Slowest relaxation of recombination at two loci

N particles react by
A + E ⇌ B + D, k = 1 forward, 2 back
A + F ⇌ C + D, k = 1 forward, 1 back
B + F ⇌ C + E, k = 2 forward, 1 back
at rates k·nn′/N, or k·n(n − 1)/N for like reactants. Bound the master equation's least nonzero decay rate Δ, over all compositions, as N → ∞.

Write dp/dt = −Hp/N. Detailed balance holds at A:B:C:D:E:F = 1:1:3:1:2:3, so H is similar to a sum of positive terms hᵢⱼ, one for each pair of particles. It conserves n(B) + n(C) − n(D), n(B) + n(E) and n(C) + n(F). Two particles: H = [[1,−2], [−1,2]] on AE,BD; H = [[1,−1], [−1,1]] on AF,CD; H = [[2,−1], [−2,1]] on BF,CE; and H = 0 on any other pair. So a pair term has norm 3.

Upper bounds. The fractions obey a′ = −ae − af + 2bd + cd, b′ = ae − 2bd − 2bf + ce, c′ = af + 2bf − cd − ce, d′ = ae + af − 2bd − cd, e′ = −ae + 2bd + 2bf − ce, f′ = −af − 2bf + cd + ce. Near an equilibrium, linear observables are eigenfunctions up to an error of order 1/√N, so each nonzero eigenvalue x of the linearized dynamics is at least Δ. Among the species present, its matrix is minus the Jacobian. For absent species it is instead minus the rate matrix of one such particle in that background, which counts as lost when a reaction leaves two of them. A search for equilibria with low x gave these examples. By composition A:B:C:D:E:F,
1:0:0:0:0:0 has [[0,0,0,0,0,0], [0,0,0,0,0,0], [0,0,0,0,0,0], [0,0,0,0,0,0], [0,0,0,0,1,0], [0,0,0,0,0,1]], x⁴(x − 1)² = 0, so Δ ≤ 1.
0:0:1:0:0:0 has [[0,0,0,0,0,0], [0,0,0,0,0,0], [0,0,0,0,0,0], [0,0,0,1,0,0], [0,0,0,0,1,0], [0,0,0,0,0,0]], x⁴(x − 1)² = 0, so Δ ≤ 1.
0:0:0:1:0:0 has [[0,0,0,0,0,0], [0,2,0,0,0,0], [0,0,1,0,0,0], [0,0,0,0,0,0], [0,0,0,0,0,0], [0,0,0,0,0,0]], x⁴(x − 1)(x − 2) = 0, so Δ ≤ 1.
0:0:0:0:1:0 has [[1,0,0,0,0,0], [0,0,0,0,0,0], [0,0,1,0,0,0], [0,0,0,0,0,0], [0,0,0,0,0,0], [0,0,0,0,0,0]], x⁴(x − 1)² = 0, so Δ ≤ 1.
0:0:0:0:0:1 has [[1,0,0,0,0,0], [0,2,0,0,0,0], [0,0,0,0,0,0], [0,0,0,0,0,0], [0,0,0,0,0,0], [0,0,0,0,0,0]], x⁴(x − 1)(x − 2) = 0, so Δ ≤ 1.
0:0:0:0:1:1 has [[2,0,0,0,0,0], [0,2,−1,0,0,0], [0,−2,1,0,0,0], [0,0,0,0,0,0], [0,0,0,0,0,0], [0,0,0,0,0,0]]/2, x⁴(x − 1)(2x − 3) = 0, so Δ ≤ 1.

Lower bounds. H² sums products of pair terms that coincide (≥ 0), share one particle (T) or are disjoint (R ≥ 0). If T + tR ≥ κH for n particles and some fixed t, averaging over the n-subsets of N particles gives T + tR(n − 3)/(N − 3) ≥ κH(N − 2)/(n − 2). For large N the left side is at most H², so Δ ≥ κ/(n − 2). For n = 3, κ is the least generalized eigenvalue away from the zero mode. On the classes of connected states on which H acts, leaving out repeated spectra:
AAE,ABD: H = [[2,−2], [−2,2]], T = [[2,−2], [−2,2]], κ = 1
ABE,BBD: H = [[1,−4], [−1,4]], T = [[2,−8], [−2,8]], κ = 2
ABF,ACE,BCD: H = [[3,−1,−1], [−2,2,−2], [−1,−1,3]], T = [[4,−1,−2], [−2,2,−2], [−2,−1,4]], (κ − 1)(2κ − 3) = 0, κ = 1
AEF,BDF,CDE: H = [[2,−2,−1], [−1,4,−1], [−1,−2,2]], T = [[2,−4,0], [−2,8,−2], [0,−4,2]], (3κ − 2)(κ − 2) = 0, κ = 2/3
So Δ ≥ 2/3.
For n = 4, t = 1, κ is the least generalized eigenvalue away from the zero mode. On the classes of connected states on which H acts, leaving out repeated spectra:
AAAE,AABD: H = [[3,−2], [−3,2]], T + R = [[6,−4], [−6,4]], κ = 2
AABE,ABBD: H = [[2,−4], [−2,4]], T + R = [[6,−12], [−6,12]], κ = 3
AABF,AACE,ABCD: H = [[4,−1,−1], [−2,3,−2], [−2,−2,3]], T + R = [[10,−2,−3], [−4,6,−4], [−6,−4,7]], (κ − 2)(5κ − 13) = 0, κ = 2
AAEE,ABDE,BBDD: H = [[4,−2,0], [−4,3,−8], [0,−1,8]], T + R = [[12,−8,16], [−16,16,−64], [4,−8,48]], κ² − 9κ + 16 = 0, κ = (9 − √17)/2
AAEF,ABDF,ACDE,BCDD: H = [[4,−2,−1,0], [−2,5,−1,−2], [−2,−2,3,−4], [0,−1,−1,6]], T + R = [[12,−10,−3,8], [−10,19,−1,−14], [−6,−2,9,−20], [4,−7,−5,26]], (κ − 3)(11κ² − 78κ + 111) = 0, κ = (39 − 10√3)/11
AAFF,ACDF,CCDD: H = [[4,−1,0], [−4,2,−4], [0,−1,4]], T + R = [[12,−4,4], [−16,8,−16], [4,−4,12]], (κ − 2)(κ − 4) = 0, κ = 2
ABBE,BBBD: H = [[1,−6], [−1,6]], T + R = [[4,−24], [−4,24]], κ = 4
ABBF,ABCE,BBCD: H = [[5,−1,−1], [−4,2,−4], [−1,−1,5]], T + R = [[16,−3,−4], [−12,6,−12], [−4,−3,16]], (κ − 3)(3κ − 10) = 0, κ = 3
ABEF,ACEE,BBDF,BCDE: H = [[4,−2,−4,−1], [−2,4,0,−2], [−1,0,8,−1], [−1,−2,−4,4]], T + R = [[14,−8,−32,2], [−8,12,16,−8], [−8,4,48,−8], [2,−8,−32,14]], (5κ − 12)(κ² − 9κ + 16) = 0, κ = 12/5
ADEF,BDDF,CDDE: H = [[2,−4,−2], [−1,6,−1], [−1,−2,3]], T + R = [[5,−16,−2], [−4,24,−4], [−1,−8,6]], (4κ − 7)(κ − 4) = 0, κ = 7/4
AEEF,BDEF,CDEE: H = [[3,−2,−1], [−2,4,−2], [−1,−2,3]], T + R = [[6,−6,0], [−6,12,−6], [0,−6,6]], (2κ − 3)(κ − 3) = 0, κ = 3/2
So Δ ≥ 3/4.

Lower bounds on Δ as n grows. Knabe's version uses only the n-particle gap ε and the pair term's norm, and the other columns are κ/(n − 2):
n | largest matrix | gap ε of H ≥ | Knabe (ε − 3)/(n − 2) | t = 0 | t = 1 | t = 100 | seconds
3 | 3 | 3 | none | 2/3 | 2/3 | 2/3 | 0.1
4 | 4 | 4 | 1/2 | 3/4 | 3/4 | 3/4 | 0.2
5 | 5 | 5 | 2/3 | 4/5 | 4/5 | 4/5 | 0.4
7 | 8 | 7 | 4/5 | 6/7 | 6/7 | 6/7 | 1
10 | 14 | 10 | 7/8 | 9/10 | 9/10 | 9/10 | 3

So 9/10 ≤ Δ ≤ 1, a width of 10% of the upper bound. A worst state (uncertified) at n = 10, t = 100 has mean composition 5:≈0:5:5:80:5%, against 0:0:0:0:100:0% for the nearest tied best equilibrium above.